Three quarks of masses 3/2, 3/2 and 5 with a Coulomb strength of 0.4

In the 3D continuum (ħ = 1), with no exchange symmetry imposed, H = p₁²/3 + p₂²/3 + p₃²/10 + Σ (rᵢⱼ − 0.4/rᵢⱼ). Bound the lowest energy E at zero total momentum.

Final and intermediate bounds are rounded outwards (lower ones down, upper ones up), with their coefficients rounded in the safe direction. Gaps come from the printed numbers.

1. Sharing the kinetic energy. Each of these momenta is conjugate to its pair's separation, and is squared using p₁ + p₂ + p₃ = 0:
k₁₂ = p₁/2 − p₂/2, k₁₂² = p₁²/2 + p₂²/2 − p₃²/4
k₁₃ = 2p₁/3 − p₃/3, k₁₃² = 2p₁²/3 − 2p₂²/9 + p₃²/3
k₂₃ = 2p₂/3 − p₃/3, k₂₃² = −2p₁²/9 + 2p₂²/3 + p₃²/3
The kinetic energy is at least 0.4k₁₂² + 0.3k₁₃² + 0.3k₂₃², term by term:
p₁²: (1/2)·0.4 + (2/3)·0.3 − (2/9)·0.3 = 1/3
p₂²: (1/2)·0.4 − (2/9)·0.3 + (2/3)·0.3 = 1/3
p₃²: −(1/4)·0.4 + (1/3)·0.3 + (1/3)·0.3 = 0.1

2. The pairs. H is at least the sum of three pair Hamiltonians, each its ak² plus its potential. If φu > 0 and Q = r(h − ε)(φu)/φ ≥ 0, then h ≥ ε, by Barta's inequality. The polynomial u is the series solution of Q = 0, cut off and rounded down.
As 0.4 ≥ 1/2.5, pair 12 is at least h/2.5, with h = −∇² − 1/r + 2.5r.
ε = 2.98, φ = exp(−2.8r): Q = −ru″ − (2 − 5.6r)u′ + (4.6 − 10.82r + 2.5r²)u.
Then u = 1 + 2.3r + 2.10r² + 0.899r³ gives Q ≥ 0.04r + 0.006r² + 2.266r³ − 4.478r⁴ + 2.247r⁵ ≥ 0, as 4.478² ≤ 4·2.266·2.247.
As 0.3 ≥ 1/3.34, pairs 13 and 23 are each at least h/3.34, with h = −∇² − 1.336/r + 3.34r.
ε = 3.26, φ = exp(−3.2r): Q = −ru″ − (2 − 6.4r)u′ + (5.064 − 13.5r + 3.34r²)u.
Then u = 1 + 2.53r + 2.58r² + 1.27r³ gives Q ≥ 0.004 + 0.02392r + 0.03412r² + 4.435r³ − 8.528r⁴ + 4.241r⁵ ≥ 0, as 8.528² ≤ 4·4.435·4.241.
So E ≥ 2.98/2.5 + 3.26/3.34 + 3.26/3.34 ≥ 3.144.

3. A Gaussian. Take ψ = exp(−(r₁₂² + 2r₁₃² + 2r₂₃²)/2), and read its coefficients as conductances, with Laplacian
L = [3, −1, −2; −1, 3, −2; −2, −2, 4].
With node 3 grounded, its inverse is [3, 1; 1, 3]/8.
The resistances Rᵢⱼ are 4 (12), 3 (13) and 3 (23), over 8. Each component of rᵢⱼ has the variance Rᵢⱼ/2, so ⟨r⟩ = 2√(R/π) and ⟨1/r⟩ = 2/√(πR), while ⟨pᵢ²⟩ = 3Lᵢᵢ/2. The kinetic energy is (3/4)(3/(3/2) + 3/(3/2) + 4/5) = 3.6, Σ⟨1/r⟩ = 2√(8/π)·(1/√4 + 1/√3 + 1/√3) ≥ 5.2810, and Σ⟨r⟩ = 2(√4 + √3 + √3)/√(8π) ≤ 2.1799.

4. The upper bound. Stretching that state by t gives ⟨H⟩ ≤ 3.6/t² + 2.1799t − 2.1124/t. At t = 1.27, E ≤ 3.338.

Result: 3.144 ≤ E ≤ 3.338. The gap is 8.7% of the trial state's kinetic energy, 3.6/1.27² ≈ 2.23. Exact pair levels, which guided each ε, would give 3.247, and a basis of Gaussians gives 3.275 (both uncertified).

Second case. With no exchange symmetry imposed, H = p₁²/3 + p₂²/3 + p₃²/10 + Σ (rᵢⱼ − 0.6/rᵢⱼ).

1. Sharing the kinetic energy. As in the last case.

2. The pairs.
As 0.4 ≥ 1/2.5, pair 12 is at least h/2.5, with h = −∇² − 1.5/r + 2.5r.
ε = 2.30, φ = exp(−3r): Q = −ru″ − (2 − 6r)u′ + (4.5 − 11.3r + 2.5r²)u.
Then u = 1 + 2.25r + 2.054r² + 0.9138r³ gives Q ≥ 0.001r + 0.0004r² + 2.9753r³ − 5.1910r⁴ + 2.2845r⁵ ≥ 0, as 5.1910² ≤ 4·2.9753·2.2845.
As 0.3 ≥ 1/3.34, pairs 13 and 23 are each at least h/3.34, with h = −∇² − 2.004/r + 3.34r.
ε = 2.20, φ = exp(−3.3r): Q = −ru″ − (2 − 6.6r)u′ + (4.596 − 13.09r + 3.34r²)u.
Then u = 1 + 2.298r + 2.106r² + 0.8947r³ gives Q ≥ 0.002408r + 0.001156r² + 1.9348r³ − 4.6776r⁴ + 2.9882r⁵ ≥ 0, as 4.6776² ≤ 4·1.9348·2.9882.
So E ≥ 2.30/2.5 + 2.20/3.34 + 2.20/3.34 = 9341/4175 ≥ 2.237.

3. A Gaussian. As in the last case.

4. The upper bound. Stretching that state by t gives ⟨H⟩ ≤ 3.6/t² + 2.1799t − 3.1686/t. At t = 1.17, E ≤ 2.473.

Result: 2.237 ≤ E ≤ 2.473. The gap is 9.0% of the trial state's kinetic energy, 3.6/1.17² ≈ 2.63. Exact pair levels would give 2.314, and a basis of Gaussians gives 2.363 (both uncertified).